Ten spin-polarized electrons on Haldane's sphere at 2l = 18 with gate-screened repulsion in graphene's n = 1 level

N = 10 spin-polarized electrons share the 19 orbitals of one Landau level on a sphere, a finite shell with l = 9. That is the value 2l = 2 N − 2 of the composite-fermion liquid ν = 1/2 state. With n_m the number of pairs of angular momentum 2l − m (m odd), and Haldane's pseudopotentials V_m as coefficients,
H = 0.2286 n₁ + 0.0735 n₃ + 0.0363 n₅ + 0.0236 n₇ + 0.0177 n₉ + 0.0145 n₁₁ + 0.0126 n₁₃ + 0.0115 n₁₅ + 0.011 n₁₇.
These are the rounded values for 1/r − 1/√(r² + 4) (in units of e²/εℓ) in graphene's n = 1 level (equal parts of n = 0 and n = 1), with r the chord in magnetic lengths ℓ and radius √(17/2). There is no neutralizing background. Bound the ground-state energy E.

Bounds are rounded outwards (lower ones down, upper ones up), and the certificate's constant down. Gaps come from the printed numbers, and the shares of the excess are rounded to sum to 100%.

The 9 numbers n_m ≥ 0 sum to 45. Spread evenly over the pair states they give 3.318, the mean energy of all 92,378 states. The occupations 1000111110000011110 of the L_z orbitals give E ≤ 2.824. An unrestricted determinant (0.1 s) gives E ≤ 2.760. The best vector in 2,934 occupation states (0.2 s) gives E ≤ 2.571. Gaps to the best upper bound are given as shares of the 0.747 gained below that mean.

Minimizing ⟨H⟩ over mean n_m, under conditions that every state obeys, bounds E from below. The rank-k density multipole has the square G_k = 10 + 2 Σ R_k(m) n_m ≥ 0, where the 6j symbol in R_k(m) = 19(−1)^m{9 9 18−m; 9 9 k} makes it a polynomial in x = (18 − m)(19 − m)/180 − 1: R₁ = x, R₂ = (180 x² + x − 60)/119. The nine holes form h_m = n_m − (1/19) w_m ≥ 0 pairs in a channel of w_m states, so n₁ ≥ 35/19, n₃ ≥ 31/19, n₅ ≥ 27/19 and so on.
With G₁ alone, the minimum 1.382 has n₅ = 25.2 and n₇ = 19.8, where R₁ ≈ 0.011, −0.267 and G₁ = 0. Dually, with rounded multipliers, every V_m ≥ 0.0357 + 0.0457 R₁, and Σ R_k n_m ≥ −5, so E ≥ 45·0.0357 − 5·0.0457 ≥ 1.378.
With G₁ and G₂ alone, the minimum 1.926 has n₃ ≈ 14.88, n₅ = 575/29 and n₁₇ = 175/17, where R₂ ≈ −0.333, −0.504, 0.967 and G₁ = G₂ = 0. Dually, again with rounded multipliers, every V_m ≥ 0.0579 + 0.0916 R₁ + 0.0451 R₂, so E ≥ 45·0.0579 − 5·0.1367 ≥ 1.922.
With G₁, …, G₃ alone, the minimum 2.168 has n₁ = 7/22, n₃ ≈ 24.36, n₉ = 3.5 and n₁₁ = 387/23, where R₃ ≈ −0.177, −0.424, 0.445, 0.228 and G₁ = G₂ = G₃ = 0.
With G₁, …, G₄ alone, the minimum 2.245 has n₁ ≈ 1.16, n₃ ≈ 22.26, n₉ = 567/44, n₁₁ ≈ 6.05 and n₁₇ ≈ 2.65, where R₄ ≈ −0.422, −0.029, −0.280, −0.432, 0.889 and G₁ = G₂ = G₃ = G₄ = 0.
Each row gives the bound, and the multipole that its minimum violates most, both from unrounded n_m.
conditions | E ≥ | gap | worst multipole | time
G_k, k ≤ 1 | 1.382 | 159% | G₂ = −31 | <1 ms
G_k, k ≤ 2 | 1.926 | 86% | G₃ = −23 | <1 ms
G_k, k ≤ 3 | 2.168 | 54% | G₉ = −11 | <1 ms
G_k, k ≤ 4 | 2.245 | 44% | G₁₆ = −3.2 | <1 ms
G_k, k ≤ 5 | 2.245 | 44% | G₁₆ = −3.2 | <1 ms
G_k, k ≤ 6 | 2.245 | 44% | G₁₆ = −3.2 | 1 ms
G_k, k ≤ 8 | 2.248 | 43% | G₉ = −4.4 | 2 ms
G_k, k ≤ 10 | 2.277 | 39% | G₁₁ = −3.5 | 2 ms
G_k, k ≤ 12 | 2.313 | 35% | all ≥ 0 | 3 ms
all G_k, holes | 2.315 | 34% | all ≥ 0 | 5 ms
Onsager's choice, subtracting the potential's own multipole expansion, gives 2.223 (gap 47%).

A rounded certificate for the full linear program subtracts
0.0822 G₁ + 0.0576 G₂ + 0.0214 G₃ + 0.0113 G₉ + 0.0158 G₁₀ + 0.0103 G₁₁ + 0.0005 h₇ + 0.011 h₁₇
from H, leaving the constant −1.98366 and pair energies ≥ 0.09547. So E ≥ 45·0.09547 − 1.98366 ≥ 2.312. The best trial state's excess of 0.259 over that sits, by unrounded values, in G₃ (25%), G₂ (25%), G₁₀ (16%), G₁₁ (13%), G₉ (13%) and G₁ (4%), with the other 4% in smaller terms. The unrounded certificate, which isn't printed, proves the stronger 2.315.

For cubic O, O†O + OO† has no three-body part, so it constrains the n_m too. Its positivity for O = a†a†a† (T1: 23 blocks up to 3×3, 30 ms) gives 2.450 (gap 16%). Adding O = a†a†a (T2: 27 blocks up to 9×9, 90 ms) gives 2.506 (gap 8.7%). In all, 2.506 ≤ E ≤ 2.571, with the lower bound from the run with T2, whose own certificate isn't printed.

The mean n_m at each optimum, and the structure factor from all the unrounded n_m (uncertified):
m | x | spread evenly | linear program | + T1, T2 | best trial
1 | 0.70 | 9.21 | 2.24 | 4.01 | 4.57
3 | 0.33 | 8.16 | 17.45 | 13.57 | 12.48
5 | 0.01 | 7.11 | 6.27 | 7.14 | 7.09
7 | −0.27 | 6.05 | 1.21 | 3.93 | 4.99
9 | −0.50 | 5.00 | 5.46 | 4.98 | 5.27
11 | −0.69 | 3.95 | 7.01 | 5.62 | 4.84
13 | −0.83 | 2.89 | 4.46 | 3.85 | 3.35
15 | −0.93 | 1.84 | 0.76 | 1.64 | 1.77
17 | −0.99 | 0.79 | 0.16 | 0.27 | 0.63
G_k/10 for k = 1, …, 12, linear program: 0, 0, 0, 0.28, 2.55, 1.43, 0.55, 0.37, 0, 0, 0, 0.41.
+ T1, T2: 0.00, 0.09, 0.24, 0.56, 1.77, 1.05, 0.67, 0.42, 0.25, 0.18, 0.27, 0.39.
Best trial: 0.01, 0.11, 0.31, 0.69, 1.41, 1.07, 0.66, 0.43, 0.29, 0.26, 0.32, 0.43.

Adding ⟨H⟩ ≤ 2.571 and extremizing each quantity proves that every ground state has 4.00 ≤ ⟨n₁⟩ ≤ 4.80, 11.41 ≤ ⟨n₃⟩ ≤ 13.79, 6.70 ≤ ⟨G₅⟩ ≤ 18.49 and G₁ ≤ 0.851. As L(L + 1) = 90 G₁, its angular momentum is L ≤ 8, out of a possible 45.